Three spinless fermions in a box, in one dimension

Three spinless fermions (ħ = m = 1) move in the continuum between hard walls at x = ±4. They have the Gaussian repulsion w(r) = 0.5 exp(−r²). E is the lowest level, and E′ the second level.

Bounds, including those on one-particle levels and Onsager's cost, are rounded outwards (lower ones down, upper ones up). Gaps come from the printed numbers.

The lowest one-particle levels are:
orbital | free wavenumber | energy | certified at least
1 | (1/8)π | 0.0771 | 0.0771
2 | (1/4)π | 0.3084 | 0.3084
3 | (3/8)π | 0.6940 | 0.6939
4 | (1/2)π | 1.2337 | 1.2337
5 | (5/8)π | 1.9277 | 1.9276
Dropping w gives E ≥ 0.0771 + 0.3084 + 0.6939 = 1.0794.

Onsager: w is positive definite, so the three particles with countercharges 0.8, 0.8 and 0.8 at −2.25, 0 and 2.25 have energy ≥ 0, self-terms included. In place of their repulsion, v gains 0.8w(|x + 2.25|) + 0.8w(|x|) + 0.8w(|x − 2.25|), at a cost of ½(3 + 0.8² + 0.8² + 0.8²)w(0) + 1.28w(2.25) + 0.64w(4.5) ≤ 1.235. The new levels give E ≥ 0.387 + 0.612 + 1.001 − 1.235 = 0.765, worse than dropping w.

A preliminary trial state gives E ≤ 1.17. Bazley's inequality w ≥ P[P(w + c)⁻¹P]⁻¹P − c holds for any projection P and shift c > 0. If P keeps the orbital products with energy under the cutoff 1.17 + 3c, all others stay at or above 1.17, and a finite matrix gives the bound. Projected singly, the pairs in the orbitals (1,2,3), even or odd under exchange, would trade means for harmonic means:
pair | number | ⟨w⟩ | 1/⟨1/(w + 0.2)⟩ − 0.2
(1,2) odd | 1 | 0.111 − 0.092 ≈ 0.019 | 0.011
(1,3) odd | 1 | 0.110 − 0.077 ≈ 0.033 | 0.021
(2,3) odd | 1 | 0.110 − 0.073 ≈ 0.037 | 0.021
First order is about 1.0794 + 0.019 + 0.033 + 0.037 ≈ 1.168. The cutoff 1.77 keeps two states and gives 1.134. The best trial state's main configurations in the first eight orbitals have these uncertified weights.
orbitals | energy | in that matrix's lowest state | in the best trial state
(1,2,3) | 0.0771 + 0.3084 + 0.6939 = 1.0794 | 1.0000 | 0.9967
(1,3,4) | 0.0771 + 0.6939 + 1.2337 = 2.0047 | left out | 0.0023
(1,4,5) | 0.0771 + 1.2337 + 1.9276 = 3.2384 | left out | 0.0003
all others | – | under 0.0005 | 0.0007

Rayleigh–Ritz gives upper bounds, and gaps are relative to w's effect, 0.0831.
c | cutoff | states | lower | upper | gap | time
0.2 | 1.77 | 2 | 1.134 | 1.168 | 41% | 40 ms
0.5 | 2.67 | 5 | 1.151 | 1.165 | 17% | 50 ms
1 | 4.17 | 15 | 1.1589 | 1.1638 | 5.9% | 50 ms
2 | 7.17 | 41 | 1.16198 | 1.16274 | 0.91% | 50 ms
5 | 16.17 | 177 | 1.1625202 | 1.1625260 | 0.0070% | 80 ms
So 1.1625202 ≤ E ≤ 1.1625260. The trial state has ⟨Σw⟩ ≈ 0.0783 and largest natural occupations 1.000, 1.000, 0.999, 0.001.

The same method encloses the other states.
state | bound without w | main orbitals and weight | lower | upper | minus E
second level | 1.6192 | (1,2,4), over 99% | 1.7314812 | 1.7314819 | [0.5689552, 0.5689617]
third level | 2.0047 | (1,3,4), 99% | 2.1317966 | 2.1317979 | [0.9692706, 0.9692777]

Other repulsions give:
w | E | E′ − E
0.05 exp(−r²) | [1.08824, 1.08825] | [0.54273, 0.54275]
0.125 exp(−r²) | [1.10117, 1.10118] | [0.54720, 0.54722]
0.25 exp(−r²) | [1.12222, 1.12223] | [0.55456, 0.55458]
0.75 exp(−r²) | [1.20057, 1.20058] | [0.58292, 0.58294]